Smearing bounds for an electron gas in three bands

Point charges Z fill space on a rigid background of charge density −3/(4πr_s³), with Coulomb forces, in Hartree units. We bound the ground-state energy per particle, ε, at r_s = 0.2, 3, 15 and 80.

Species | Fixed share | Z | Principal masses | Statistics
A | 0.3 | 1 | 1, 1, 20 | Fermi, twelve flavours
B | 0.6 | 1 | 4, 4, 20 | Fermi, twelve flavours
C | 0.1 | 1 | 5, 5, 100 | Fermi, eight flavours

Bounds are rounded outwards (lower ones down, upper ones up) unless marked ≈, and each species' trial energy is rounded up. Gaps come from the printed numbers.

Following Lieb and Narnhofer, smear each charge over a radius R, with a share Q(y) of it within yR. By Newton's theorem that lowers the repulsion, and with the self-energies Z²α/R added the electrostatic energy is positive. Here α = (1 + ∫₀¹Q²/y² dy)/2. The background costs ZβR²/(2r_s³) more, with β = ∫₀¹y² dQ. The best R = r_s∛(Zα/β) bounds the potential energy by −cZ^(5/3)/r_s, where c = (3/2)∛(α²β).

(a) The density ∝ y²(1 + 4y)(1 − y⁵) has Q = (66/133)y⁵ + (220/133)y⁶ − (33/133)y¹⁰ − (120/133)y¹¹, so Q²/y² = (4356/17689)y⁸ + (29040/17689)y⁹ + (48400/17689)y¹⁰ − (4356/17689)y¹³ − (30360/17689)y¹⁴ − (52800/17689)y¹⁵ + (1089/17689)y¹⁸ + (7920/17689)y¹⁹ + (14400/17689)y²⁰. Then 2α = 1 + 484/17689 + 2904/17689 + 4400/17689 − 2178/123823 − 2024/17689 − 3300/17689 + 1089/336091 + 396/17689 + 4800/123823 = 2790458/2352637, and β = 330/931 + 165/133 − 55/266 − 1320/1729 = 15125/24206. So ∛(α/β) = 0.9827 and c ≤ 0.9052.

(b) The density ∝ y²(1 − y⁵) has Q = 2y⁵ − y¹⁰, so Q²/y² = 4y⁸ − 4y¹³ + y¹⁸. Then 2α = 1 + 4/9 − 2/7 + 1/19 = 1450/1197, and β = 10/7 − 5/6 = 25/42. So ∛(α/β) = 1.006 and c ≤ 0.9033.

(c) The density ∝ (1 + 5y²)/y² has Q = (3/8)y + (5/8)y³, so Q²/y² = 9/64 + (15/32)y² + (25/64)y⁴. Then 2α = 1 + 9/64 + 5/32 + 5/64 = 11/8, and β = 1/8 + 3/8 = 1/2. So ∛(α/β) = 1.112 and c ≤ 0.9274.

The uniform ball has α = β = 3/5 and c = 9/10, the best of these. Ideal Fermi seas, with the masses' geometric mean, bound the kinetic energy by (0.3 × 0.055248 + 0.6 × 0.034804 + 0.1 × 0.0069608)/r_s² ≈ 0.038153/r_s². From above, fermions take the best of a Fermi sea, a polarized one and a polarized determinant of Gaussians on a bcc lattice. The species are either mixed but independent, or apart in neutral domains, and the table has each one's energy per particle.

r_s | 0.2 | 3 | 15 | 80
ε ≥, (a) | −3.573 | −0.2975 | −0.06018 | −0.01131
ε ≥, (b) | −3.563 | −0.2969 | −0.06006 | −0.01129
ε ≥, (c) | −3.684 | −0.3049 | −0.06166 | −0.01159
ε ≥, uniform balls | −3.547 | −0.2958 | −0.05984 | −0.01125
A mixed | 0.675 (sea) | −0.0757 (polarized) | −0.02830 (crystal) | −0.00654 (crystal)
B mixed | −0.136 (sea) | −0.1562 (crystal) | −0.04180 (crystal) | −0.00875 (crystal)
C mixed | −0.426 (polarized) | −0.1048 (crystal) | −0.02470 (crystal) | −0.00495 (crystal)
ε ≤, mixed | 0.079 | −0.1269 | −0.03604 | −0.00770
A apart | 2.026 (sea) | −0.0893 (polarized) | −0.03844 (crystal) | −0.00946 (crystal)
B apart | 0.030 (sea) | −0.1757 (crystal) | −0.04865 (crystal) | −0.01029 (crystal)
C apart | −0.401 (sea) | −0.1922 (crystal) | −0.05014 (crystal) | −0.01042 (crystal)
ε ≤, apart | 0.586 | −0.1514 | −0.04573 | −0.01005
best gap/(0.9/r_s) | 81% | 48% | 24% | 11%